Bosons at fillings 1/2, 3/2 and 10 of the lowest Landau level, with V₀ = 1, V₂ = 1, V₄ = 1 and V₆ = 0.5

Spinless bosons on the infinite plane are confined to the lowest Landau level, with ν particles per flux quantum. A pair with relative angular momentum m costs Vₘ, with V₀ = 1, V₂ = 1, V₄ = 1 and V₆ = 0.5, and all others zero. We bound e, the least energy per particle, in this projected model.

Bounds are rounded outwards: lower ones down, and upper ones (the trial states' energies) up. Gaps and percentages come from the printed numbers.

The guiding centres Rⱼ have a structure factor s = ⟨|Σⱼ exp(ik·Rⱼ)|²⟩/N ≥ 0, averaged over angles and without the mean density's peak. Write x = k² and [f] = ∫s f exp(−x/2) dx. A particle has on average aₘ = 2ν − 2(−1)ᵐ + [Lₘ] ≥ 0 partners of relative angular momentum m, with Laguerre's Lₘ(x). The statistics make aₘ = 0 for odd m. With U = L₀ + L₂ + L₄ + 0.5L₆ = 7/2 − 9x + (29/4)x² − (7/3)x³ + (17/48)x⁴ − (1/40)x⁵ + (1/1440)x⁶, e = ½ΣVₘaₘ = 3.5ν − 3.5 + [U]/2. Since s ≥ 0, any W ≤ U has [W] ≤ [U]. A certificate is a W whose moment the constraints bound from below. Interval arithmetic proves each inequality for all x > 0.

ν = 1/2.
W = −0.603L₁ + 0.5L₂ − 0.339L₃ + 0.736L₄ − 0.152L₅ + 0.409L₆ = 0.551 − 4.018x + 8.514x²/2 − 9.265x³/6 + 6.111x⁴/24 − 2.302x⁵/120 + 0.409x⁶/720 ≤ U

x | 0.5 | 1 | 1.6 | 4 | 6.2 | 10 | 15.2
U | 0.542 | −0.253 | 0.173 | 2.078 | 4.031 | 41.28 | 533
W | −0.571 | −0.518 | 0.172 | 1.631 | 4.024 | 37.88 | 533

So [W] = 5.478 − 1.102ν + 0.5a₂ + 0.736a₄ + 0.409a₆, and e ≥ −1.75 + 2.4635 = 0.7135.

ν = 3/2.
W = −0.55L₁ + 0.44L₂ − 0.33L₃ + 0.66L₄ − 0.22L₅ + 0.3L₆ = 0.3 − 2.68x + 5.71x²/2 − 6.11x³/6 + 4.06x⁴/24 − 1.58x⁵/120 + 0.3x⁶/720 ≤ U

x | 0.5 | 1.3 | 2 | 4 | 5.4 | 7 | 10 | 14.5
U | 0.542 | −0.152 | 0.744 | 2.078 | 2.471 | 7.297 | 41.28 | 370
W | −0.443 | −0.160 | 0.525 | 1.617 | 2.447 | 6.044 | 32.33 | 368

So [W] = 5 − 0.6ν + 0.44a₂ + 0.66a₄ + 0.3a₆, and e ≥ 1.75 + 2.05 = 3.8.

ν = 10.
W = −0.4L₁ + 0.2L₂ − 0.1L₃ + 0.6L₄ − 0.2L₅ = 0.1 − 1.1x + 1.5x²/2 − 0.3x³/6 − 0.4x⁴/24 + 0.2x⁵/120 ≤ U

x | 0.5 | 1.2 | 2 | 4.4 | 7 | 10 | 13.5
U | 0.542 | −0.218 | 0.744 | 2.052 | 7.297 | 41.28 | 220
W | −0.270 | −0.257 | 0.287 | 2.023 | −0.005 | 14.10 | 193

So [W] = 3 − 0.2ν + 0.2a₂ + 0.6a₄, and e ≥ 31.5 + 0.5 = 32.

From above, a condensate with one vortex in each cell of area 2π has e = νΣU(G²) exp(−G²/2), over all reciprocal vectors. The triangular lattice's first shells, of six each, have G² = 4π/√3 times 1, 3 and 4, where U = 8.762, 10380 and 100300. The table sums all shells, unrounded. Laughlin's 1/p state has aₘ = 0 for m < p, so its energy is at most the largest that the constraints then allow.

State | ν = 1/2 | ν = 3/2 | ν = 10
triangular vortex lattice | 3.19 | 9.56 | 63.7
square vortex lattice | 2.98 | 8.92 | 59.5
Laughlin fluid | 3.85 (1/2) | – | –
domains of Laughlin's 1/2 and a vortex lattice | – | 9.97 (lattice at ν = 7/4) | –

Optimized lower bounds follow, first from the pair constraints up to a given m, and last with one group of them left out.

Constraints | ν = 1/2 | ν = 3/2 | ν = 10 | Time
m ≤ 6 | 0.71 | 3.83 | 33.0 | 0.04 s
m ≤ 7 | 0.71 | 3.83 | 33.0 | 0.05 s
m ≤ 11 | 0.85 | 4.20 | 35.1 | 0.05 s
m ≤ 15 | 0.86 | 4.22 | 35.2 | 0.07 s
m ≤ 19 | 0.86 | 4.23 | 35.2 | 0.1 s
m ≤ 19 without the statistics' zeros | 0 | 1.53 | 27.6 | –
m ≤ 19 without aₘ ≥ 0 | −1.39 | 2.35 | 34.1 | –

With gaps relative to the best trial energy:
At ν = 1/2, 0.86 ≤ e ≤ 2.98 (71%).
At ν = 3/2, 4.23 ≤ e ≤ 8.92 (53%).
At ν = 10, 35.2 ≤ e ≤ 59.5 (41%).

The first amplitudes at the relaxations' optima are uncertified, and 0 means under 0.0005.

m | 0 | 2 | 4 | 6
ν = 1/2: aₘ with pair constraints | 1.73 | 0 | 0 | 0
in the best trial state | 1.18 | 2.83 | 1.13 | 1.62
ν = 3/2: aₘ with pair constraints | 8.46 | 0 | 0 | 0
in the best trial state | 3.54 | 8.48 | 3.38 | 4.86
ν = 10: aₘ with pair constraints | 69.08 | 0 | 0 | 2.73
in the best trial state | 23.61 | 56.53 | 22.56 | 32.42